Bose–Hubbard model on the trellis lattice at fixed chemical potential: moment bootstrap

Each site of the infinite trellis lattice (the 3.3.3.4.4 tiling, of ladders joined by zigzag bonds) holds any number of bosons, n = b†b. A site has 2 leg bonds, 1 rung bond and 2 zigzag bonds.
H = −Σ_leg (b_i†b_j + h.c.) − Σ_rung (b_i†b_j + h.c.) − ¼ Σ_zigzag (b_i†b_j + h.c.) + 10 Σ n_i(n_i − 1) − 10 Σ n_i.
Bound e, the lowest energy per site over all particle numbers.

Bounds and proved ranges are rounded outwards (lower ends down, upper ends up). Gaps come from the rounded bounds.

For a first lower bound, dropping (b_i − b_j)†(b_i − b_j) ≥ 0 from every bond leaves 10n(n − 1) − (27/2)n on each site. For n = 0, 1, 2, … this convex function starts 0, −27/2, −7, 39/2, so e ≥ −27/2.

Trial states give the upper bounds −10.007 from a mean-field product with ⟨n⟩ = 1.01 and |⟨b⟩| = 0.29; −10.204 from a product of clusters of 4 sites. A pair gas starts from n = 1 everywhere, with energy −10. Exciting a bond to the normalized first-order correction to its two sites costs Δ = 20, with matrix element τ = 2, 2 and 1/2 on leg, rung and zigzag bonds. Let ψ be the square root of a distribution that excites disjoint bonds with weight y² each, y = 0.095, 0.095 and 0.024. As ψ ≥ 0 and no off-diagonal element of H is positive, other hops can be dropped, and a bond that is excited with probability w adds at most w(Δ − 2τ/y). The monomer–dimer recursion gives w ≥ 0.008619, 0.008619 and 0.0005456. With 1, 1/2 and 1 bonds per site that adds at most −0.297, so e ≤ −10.297.

The bootstrap works with the moments of a large periodic lattice's ground state, which stays a ground state when averaged over the space group, complex conjugation and the global phase. Let 1 be a neighbour of site 0 across a leg bond, 2 be a neighbour across a rung bond and 3 be a neighbour across a zigzag bond, and average over the choices. Then
e = −10⟨n⟩ + 10⟨b†²b²⟩ − 2⟨b₀†b₁⟩ − ⟨b₀†b₂⟩ − ½⟨b₀†b₃⟩.
Minimizing this under constraints that the ground state obeys gives a lower bound. For any operators O, the matrix ⟨O†O′⟩ is positive (positivity), and ⟨[H, O]⟩ = 0 (stationarity). As no O can lower the energy, the matrix G(O, O′) = ½⟨O†[H, O′] + O′†[H, O]⟩ is positive too (stability). For example,
G(b, b) = 10⟨n⟩ − 20⟨b†²b²⟩ + 2⟨b₀†b₁⟩ + ⟨b₀†b₂⟩ + ½⟨b₀†b₃⟩
G(b†, b†) = −10 + 30⟨n⟩ + 20⟨b†²b²⟩ − 2⟨b₀†b₁⟩ − ⟨b₀†b₂⟩ − ½⟨b₀†b₃⟩
G(n, n) = 2⟨b₀†b₁⟩ + ⟨b₀†b₂⟩ + ½⟨b₀†b₃⟩
G(b², b²) = −40⟨b†³b³⟩ + 4⟨b₀†²b₀b₁⟩ + 2⟨b₀†²b₀b₂⟩ + ⟨b₀†²b₀b₃⟩
G(b†b², b†b²) = −10⟨b†²b²⟩ − 50⟨b†³b³⟩ − 20⟨b†⁴b⁴⟩ + 4⟨b₀†²b₀b₁⟩ + 2⟨b₀†²b₀b₂⟩ + ⟨b₀†²b₀b₃⟩ + 2⟨b₀†³b₀²b₁⟩ + ⟨b₀†³b₀²b₂⟩ + ½⟨b₀†³b₀²b₃⟩
G(b†², b†²) = 240⟨n⟩ + 240⟨b†²b²⟩ + 40⟨b†³b³⟩ − 8⟨b₀†b₁⟩ − 4⟨b₀†b₂⟩ − 2⟨b₀†b₃⟩ − 4⟨b₀†²b₀b₁⟩ − 2⟨b₀†²b₀b₂⟩ − ⟨b₀†²b₀b₃⟩
G(b, b†b²) = −10⟨b†²b²⟩ − 20⟨b†³b³⟩ + 2⟨b₀†²b₀b₁⟩ + ⟨b₀†²b₀b₂⟩ + ½⟨b₀†²b₀b₃⟩

The first rung is positivity for the operators 1, b₀², b₀³, and b, b† and n on site 0 and its 5 neighbours. Later rungs add stationarity and stability, which grow with the moments in use, and these groups of operators with their adjoints (not counting any that the first rung has):
hops (10 operators): b_i†b_j, n_j on bonds at site 0
far (20 operators): b within two steps
cubics (52 operators): b_i, n_i b_i, n_i b_j, b_i†b_j² on the hops' bonds
pairs (21 operators): b_i², b_i b_j there
quartics (31 operators): b_i†²b_i², b_i†²b_i b_j, n_i n_j there
integers: ⟨O†(n₀ − m)(n₀ − m − 1)O′⟩ is positive, for m = 0…3 and O of degree 2 or less
Each dual certificate is checked in interval arithmetic. Its residual is controlled by a priori bounds ⟨b†ᵏbᵏ⟩ ≤ 1.7, 1.2, 0.32, 0.16, … for k = 1, 2, …, which follow from G(bᵏ, bᵏ) ≥ 0.

Each row keeps the earlier constraints. Where there was a choice, the first column shows the gap that each candidate would leave, and the best was taken. Gaps to −10.297 are relative to the size of the best trial state's retained hopping energy, which is 0.567.
gap if added | added | moments | largest matrix | e ≥ | gap | seconds (other candidates excluded)
– | first rung | 17 | 7 | −13.807 | 619% | 0.03
– | stationarity and stability | 32 | 7 | −13.807 | 619% | 0.04
hops 85%, far 619%, cubics 113%, pairs 619%, quartics 404%, integers 565% | hops | 204 | 17 | −10.780 | 85% | 0.1
far 85%, cubics 61%, pairs 78%, quartics 37%, integers 85% | quartics | 500 | 48 | −10.504 | 37% | 0.5
far 36%, cubics 33%, pairs 37%, integers 35% | cubics | 1339 | 48 | −10.483 | 33% | 4
far 21%, pairs 33%, integers 32% | far | 1755 | 48 | −10.418 | 21% | 9
pairs 21%, integers 20% | integers | 1755 | 48 | −10.411 | 20% | 11
– | pairs | 1755 | 48 | −10.409 | 20% | 11
The last rung has 185 stationarity equations. Its gap is 80% without stability, 61%* without quartics, 35% without cubics, 32% without far, 26% without hops, 21% without integers, 21% without stationarity and still 20% without pairs. An asterisk means that the solver stalled short of the optimum, and the entry is the best that was certified with those constraints or some of them.

Some optimal moments of the first and last rungs follow. They are uncertified, and quantities at an optimum use their unrounded values. Extremizing a moment on the last rung, with the energy held below the best trial state's, proves a range for it. A dash marks a first-rung moment that isn't in e, or a range that wasn't calculated.
moment | first rung | last rung | proved range
⟨n⟩ | 1.175 | 1.010 | 0.981 to 1.043
⟨b†²b²⟩ | 0.21 | 0.07 | 0.02 to 0.13
⟨b₀†b₁⟩ | 1.17 | 0.31 | 0.16 to 0.39
⟨b₀†b₂⟩ | 1.175 | 0.315 | –
⟨b₀†b₃⟩ | 1.175 | 0.184 | –
⟨n₀n₁⟩ | – | 1.003 | –
⟨b†³b³⟩ | – | 0.001 | –
At the last optimum, G(b, b†b²)² ≤ G(b, b) G(b†b², b†b²) reads 0.145² ≤ 9.69 × 0.436. The bounds leave open whether the density is exactly 1. In all, −10.409 ≤ e ≤ −10.297. Fitted to the last rung's moments, the operator A ≈ b₀ + 7.49n₀b₀ − 0.94 Σ_leg b_j − 0.88 Σ_rung b_j − 0.35 Σ_zigzag b_j + 0.2n₀ Σ_leg b_j + 0.16n₀ Σ_rung b_j + 0.23n₀ Σ_zigzag b_j − 0.98 Σ_leg n_j b_j − 0.8 Σ_rung n_j b_j − 0.62 Σ_zigzag n_j b_j has ⟨A†A⟩ = 0.076 before rounding, against 1.0 for its first term alone, so its square is a nearly tight constraint.

With stationarity, stability, hops, quartics and cubics added, at other chemical potentials:
coefficient of Σ n | e ≥ | trial state's e | ⟨n⟩
0 | −1.31 | −1.10 | 0.42 to 0.80
−5 | −5.57 | −5.29 | 0.83 to 1.03
−15 | −15.95 | −15.56 | 1.02 to 1.48
−20 | −23.21 | −22.56 | 1.34 to 1.86